Finite-size gap criteria for a 4-state chain with a matrix-product ground state

On an infinite chain with the states |0⟩, |1⟩, |2⟩, |3⟩, Ω has amplitudes ⋯A(s₁)A(s₂)⋯, where
A(0) = [[1,−1], [1,1]]
A(1) = [[1,1], [1,1]]
A(2) = [[1,−1], [0,−1]]
A(3) = [[1,0], [1,0]]
In H = Σhᵢ, each h projects 2 adjacent sites on the kernel of their density matrix in Ω. Bound the bulk gap Δ.

All bounds are rounded outwards (lower ones down, upper ones up). The percentage width comes from the printed bounds, as does the percentage after “at least”, which is rounded down.

The entries of A(s₁)A(s₂) give the 2-site states that occur in Ω:
(1,1): |02⟩ + 2|10⟩ + 2|11⟩ + |12⟩ + 2|13⟩ + |22⟩ + |30⟩ + |31⟩ + |32⟩ + |33⟩
(1,2): −2|00⟩ + 2|11⟩ − 2|12⟩ − 2|20⟩ − |30⟩ + |31⟩ − |32⟩
(2,1): 2|00⟩ + 2|01⟩ + |02⟩ + 2|03⟩ + 2|10⟩ + 2|11⟩ + |12⟩ + 2|13⟩ − |20⟩ − |21⟩ − |23⟩ + |30⟩ + |31⟩ + |32⟩ + |33⟩
(2,2): 2|01⟩ − 2|02⟩ + 2|11⟩ − 2|12⟩ − |20⟩ − |21⟩ + |22⟩ − |30⟩ + |31⟩ − |32⟩
They span 4 of 16 dimensions. Products of length 1 span all 2×2 matrices and 2 sites have exactly 4 zero-energy states. So on any longer stretch those differ only by their end indices, and Ω is the infinite chain's only one. The range of h is the orthogonal complement, spanned by these vectors:
|10⟩ − |13⟩
|30⟩ − |32⟩
|10⟩ − |30⟩ − |31⟩
|00⟩ − |01⟩ − |10⟩ + |11⟩
|00⟩ + |02⟩ − |03⟩ − |12⟩
|02⟩ − |10⟩ − |21⟩ + |22⟩
|10⟩ − |11⟩ − |12⟩ + |33⟩
|10⟩ − |11⟩ − |30⟩ + |31⟩
|10⟩ − |12⟩ + |20⟩ − |22⟩
|03⟩ + |11⟩ − |13⟩ + |20⟩ + |21⟩
|03⟩ + 2|23⟩
|12⟩ − |13⟩ − |30⟩ + |31⟩ + |33⟩

H² is H plus anticommutators, and only those of overlapping terms can be negative. Projectors obey {h₁,h₂} ≥ −c(h₁ + h₂), where c² is the largest eigenvalue x < 1 of h₁h₂. Its distinct blocks with such an x above 0:
On the 64 states connected to |000⟩ h₁ and h₂ have ranks 48 and 48; x = 0.449
So c ≤ 0.671: H² ≥ (1 − 2c)H has coefficient −0.342 and fails.

Finite-size criteria. Let εₘ be the least nonzero level of m consecutive terms. Here ε₄ ≥ 0.3319, so for weights wⱼ the translates of (Σwⱼhⱼ)² sum to at least ε₄(Σwⱼ)²H/4, by Cauchy–Schwarz. That sum counts the products of terms n apart with weight qₙ = Σwⱼwⱼ₊ₙ. Compared with q₁H², it lacks only products of commuting terms, which are ≥ 0, and h² = h bounds its excess.
Knabe's flat weights: w = (1, 1, 1, 1), q = (4, 3, 2, 1), so 3H² + H ≥ (4²/4)·0.3319H, and Δ ≥ 0.1092.
Gosset and Mozgunov's j(m + 1 − j): w = (2, 3, 3, 2), q = (26, 21, 12, 4), so 21H² + 5H ≥ (10²/4)·0.3319H, and Δ ≥ 0.157.

The transfer map E(X) = ΣA(s)XA(s)ᵀ is [[4,−1,−1,3], [3,1,0,1], [3,0,1,1], [3,2,2,3]] on X₁₁,X₁₂,X₂₁,X₂₂. From (x − 1)(x − 7)(x² − x + 5) = 0 its top eigenvalue is λ = 7, with left eigenvector L = [[10,1], [1,8]] and right R = [[4,3], [3,6]]. The next in modulus is 2.236e^(±0.43πi), so the correlation length is 0.876.

One site has density matrix [[164,122,−31,74], [122,320,−103,140], [−31,−103,94,−16], [74,140,−16,80]]/658. A single mode Σₓe^(ikx)(Oₓ − ⟨O⟩)Ω is orthogonal to Ω, so Δ is at most its energy f/S, where f and S are the Fourier sums over all x of ⟨O₀†HOₓ⟩ and of the connected Cₓ = ⟨O₀†Oₓ⟩. Cₓ and S come from unrounded values. The 9 best distinct bounds from the |s⟩⟨t|, with k the best multiple of π/2 or π/3 for each O:
O | ⟨O⟩ | C₀, C₁, C₂ | f | k | S | Δ ≤
|0⟩⟨0| | 82/329 | 0.187, 0.0126, 0.00264 | 0.232 + 0.00905 cos k | 0 | 0.215 | 1.13
|0⟩⟨1| | 61/329 | 0.452, 0.0203, −0.00696 | 0.448 − 0.0405 cos k | 0 | 0.484 | 0.842
|0⟩⟨2| | −31/658 | 0.141, 0.00625, −0.00942 | 0.1345 + 0.004817 cos k | π/2 | 0.1613 | 0.834
|1⟩⟨0| | 61/329 | 0.215, 0.0203, −0.00696 | 0.296 + 0.0306 cos k | π/2 | 0.232 | 1.28
|1⟩⟨1| | 160/329 | 0.250, 0.0414, 0.0116 | 0.3565 + 0.05102 cos k | 0 | 0.3480 | 1.18
|1⟩⟨2| | −103/658 | 0.118, −0.00301, 0.00378 | 0.1543 − 0.02419 cos k | 0 | 0.1150 | 1.14
|1⟩⟨3| | 10/47 | 0.0763, 0.0155, −0.00185 | 0.1076 + 0.02874 cos k | π/3 | 0.09768 | 1.25
|2⟩⟨1| | −103/658 | 0.462, −0.00301, 0.00378 | 0.595 − 0.0546 cos k | 0 | 0.458 | 1.18
|2⟩⟨3| | −8/329 | 0.121, −0.00255, −0.00224 | 0.144 − 0.0106 cos k | π/3 | 0.123 | 1.13
Optimizing a plane wave of one tensor B that replaces the A's on 1, 2, 3, 4 sites (12, 48, 192, 768 parameters, 3 s) gives Δ ≤ 0.331, 0.318, 0.317, 0.316 at k = 19π/48.

The lower bounds from each length follow. A semidefinite program also finds a γ for which H² − γH splits into positive m-term pieces and positive distant products, so Δ ≥ γ.
m | largest matrix | εₘ ≥ | Knabe | Gosset–Mozgunov | unknowns in the program | γ | seconds
2 | 64 | 0.3299 | none | none | 78 | 0.134 | 0.05
3 | 256 | 0.3306 | none | 0.0425 | 1830 | 0.298 | 4
4 | 1024 | 0.3319 | 0.1092 | 0.157 | – | not run | 1

So 0.298 ≤ Δ ≤ 0.316, a width of 5.7% of the upper bound. The level ε₄ exceeds Δ by at least 5.0%.

Multiplying A(2) by t and rebuilding h gives these brackets, from γ on 3 terms and B on 3 sites:
t | correlation length | Δ
1/3 | 0.916 | 0.115 to 0.132
1/2 | 0.920 | 0.156 to 0.183
1 | 0.876 | 0.298 to 0.317
2 | 0.734 | 0.255 to 0.262
3 | 1.65 | 0.0600 to 0.0869
So t = 1 has a larger gap than t = 2, despite its longer correlation length.